8 to 52 fermions held together by a logarithmic potential

N identical fermions move in the three-dimensional continuum at zero total momentum, with H = Σpᵢ²/2m + Σv(rᵢⱼ) over all pairs and v(r) = ln r. Units are ħ = m = 1. They have four spin states. Bound the bottom E of the spectrum when these hold 2 + 2 + 2 + 2, 5 + 5 + 4 + 4, 8 + 8 + 8 + 7 or 13 + 13 + 13 + 13 particles.

Bounds are rounded outwards (lower ones down, upper ones up), with each boson energy in the summary rounded up. Gaps come from the printed numbers.

Pairs. At zero total momentum H is the sum over pairs of ap² + v with a = 2/N (Hall–Post), so an even pair is above that operator's lowest even level, and an odd pair above its lowest odd one. Even pairs outnumber odd ones by at most Σ(column − row) over the Young diagram whose columns are the spin populations.
Stars. H is also half the sum, over each choice of a central particle, of the others moving independently around it in ap² + v with a = 1/(N − 1) (Lévy-Leblond). They must fill its levels by Pauli's rule. Let Fₙ be the sum of the lowest n states; labels such as 1p count the levels within a partial wave. A spin state with n particles then contributes [(N − n)Fₙ + nFₙ₋₁]/2.
Upper bounds come from determinants of oscillator orbitals, the lowest being exp(−r²/2s), filled in the order x, y, z, xx, xy, xz, yy, …. With Q quanta, their internal kinetic energy is (Q + (3/2)(N − 1))/2s, and their potential energy is a sum of Talmi integrals Iₖ, the means of v in the densities r²ᵏ exp(−r²/2s). As v is concave in r², any tangent α + λr² lies above it, and that solvable problem bounds E from the same side (envelope theory).

N = 2 + 2 + 2 + 2. At a = 1/4 the even and odd levels are at least 0.3511 and 0.9479. The diagram gives 8, so at least 10 of the 28 pairs are odd, and E ≥ 18 × 0.3511 + 10 × 0.9479 ≥ 15.79. At a = 1/7 the lowest states are at or above 0.0713 (1s) and 0.6681 (1p ×3), so E ≥ 12 F₂ + 4 F₁ = 12 × 0.7394 + 4 × 0.0713 ≥ 9.15. The determinant has Q = 4 and ⟨H⟩ = 7.25/s + (33/2)I₀ + 7I₁ + (9/2)I₂. At s = 0.518, I₀, I₁, … ≈ 0.03593, 0.3693, 0.5693, so ⟨H⟩ ≈ 14.00 + 5.74 and E ≤ 19.74. The tangent at r = 1.47 has α ≈ −0.1147 and λ ≈ 0.2314, so E ≤ 28α + 14.5√(16λ) ≤ 24.69.

N = 5 + 5 + 4 + 4. At a = 1/9 the even and odd levels are at least −0.0543 and 0.5425. The diagram gives −7, so at least 80 of the 153 pairs are odd, and E ≥ 73 × (−0.0543) + 80 × 0.5425 ≥ 39.43. At a = 1/17 the lowest states are at or above −0.3723 (1s), 0.2245 (1p ×3) and 0.4308 (2s), so E ≥ 13 F₅ + 19 F₄ + 4 F₃ = 13 × 0.7320 + 19 × 0.3012 + 4 × 0.0767 ≥ 15.54. The determinant has Q = 16 and ⟨H⟩ = 20.75/s + (3473/64)I₀ + (1073/16)I₁ + (631/32)I₂ + (165/16)I₃ + (105/64)I₄. At s = 0.271, I₀, I₁, … ≈ −0.288000, 0.0453337, 0.245334, 0.388191, 0.499302, so ⟨H⟩ ≈ 76.5683 − 2.9282 and E ≤ 73.65. The tangent at r = 1.15 has α ≈ −0.36024 and λ ≈ 0.37807, so E ≤ 153α + 41.5√(36λ) ≤ 97.99.

N = 8 + 8 + 8 + 7. At a = 2/31 the even and odd levels are at least −0.3261 and 0.2707. The diagram gives −60, so on average at least 262.5 of the 465 pairs are odd, and E ≥ 202.5 × (−0.3261) + 262.5 × 0.2707 ≥ 5.0. At a = 1/30 the lowest states are at or above −0.6563 (1s), −0.0595 (1p ×3), 0.1468 (2s) and 0.3127 (1d ×5), so E ≥ 34.5 F₈ + 24 F₇ + 3.5 F₆ = 34.5 × 0.2501 + 24 × (−0.0626) + 3.5 × (−0.3753) ≥ 5.8. The determinant has Q = 42 and ⟨H⟩ = 43.5/s + (3921/32)I₀ + (3035/16)I₁ + (307/8)I₂ + (1169/16)I₃ + (1323/32)I₄. At s = 0.187, I₀, I₁, … ≈ −0.4735, −0.1402, 0.05983, 0.2027, 0.3138, so ⟨H⟩ ≈ 232.6 − 54.5 and E ≤ 178.1. The tangent at r = 1.04 has α ≈ −0.4608 and λ ≈ 0.4623, so E ≤ 465α + 87√(62λ) ≤ 251.6.

N = 13 + 13 + 13 + 13. At a = 1/26 the even and odd levels are at least −0.5848 and 0.0120. The diagram gives −234, so at least 780 of the 1326 pairs are odd, and E ≥ 546 × (−0.5848) + 780 × 0.0120 ≥ −310.0. At a = 1/51 the lowest states are at or above −0.9216 (1s), −0.3248 (1p ×3), −0.1185 (2s), 0.0473 (1d ×5) and 0.1850 (2p ×3), so E ≥ 78 F₁₃ + 26 F₁₂ = 78 × (−1.2230) + 26 × (−1.4080) ≥ −132.1. The determinant has Q = 96 and ⟨H⟩ = 86.25/s + ⟨V⟩. At s = 0.13, ⟨H⟩ ≈ 663.5 − 295.6 and E ≤ 367.9. The tangent at r = 0.937 has α ≈ −0.5651 and λ ≈ 0.5695, so E ≤ 1326α + 172.5√(104λ) ≤ 578.3.

Summary. The first bound puts every pair in the even level. The gap is between the best lower bound and the upper one, relative to the trial state's kinetic energy.
N | no Pauli rule | parity | stars | upper bound | gap
2 + 2 + 2 + 2 | 9.83 | 15.79 | 9.15 | 19.74 | 28% (parity)
5 + 5 + 4 + 4 | −8.31 | 39.43 | 15.54 | 73.65 | 45% (parity)
8 + 8 + 8 + 7 | −151.7 | 5.0 | 5.8 | 178.1 | 74% (stars)
13 + 13 + 13 + 13 | −775.5 | −310.0 | −132.1 | 367.9 | 75% (stars)
Subtracting the energy of a Gaussian state of as many bosons proves that antisymmetry costs at least 15.79 − 10.49 = 5.30 for N = 8, 39.43 + 4.75 = 44.18 for N = 18, 5.8 + 140.8 = 146.6 for N = 31 and −132.1 + 744.5 = 612.4 for N = 52.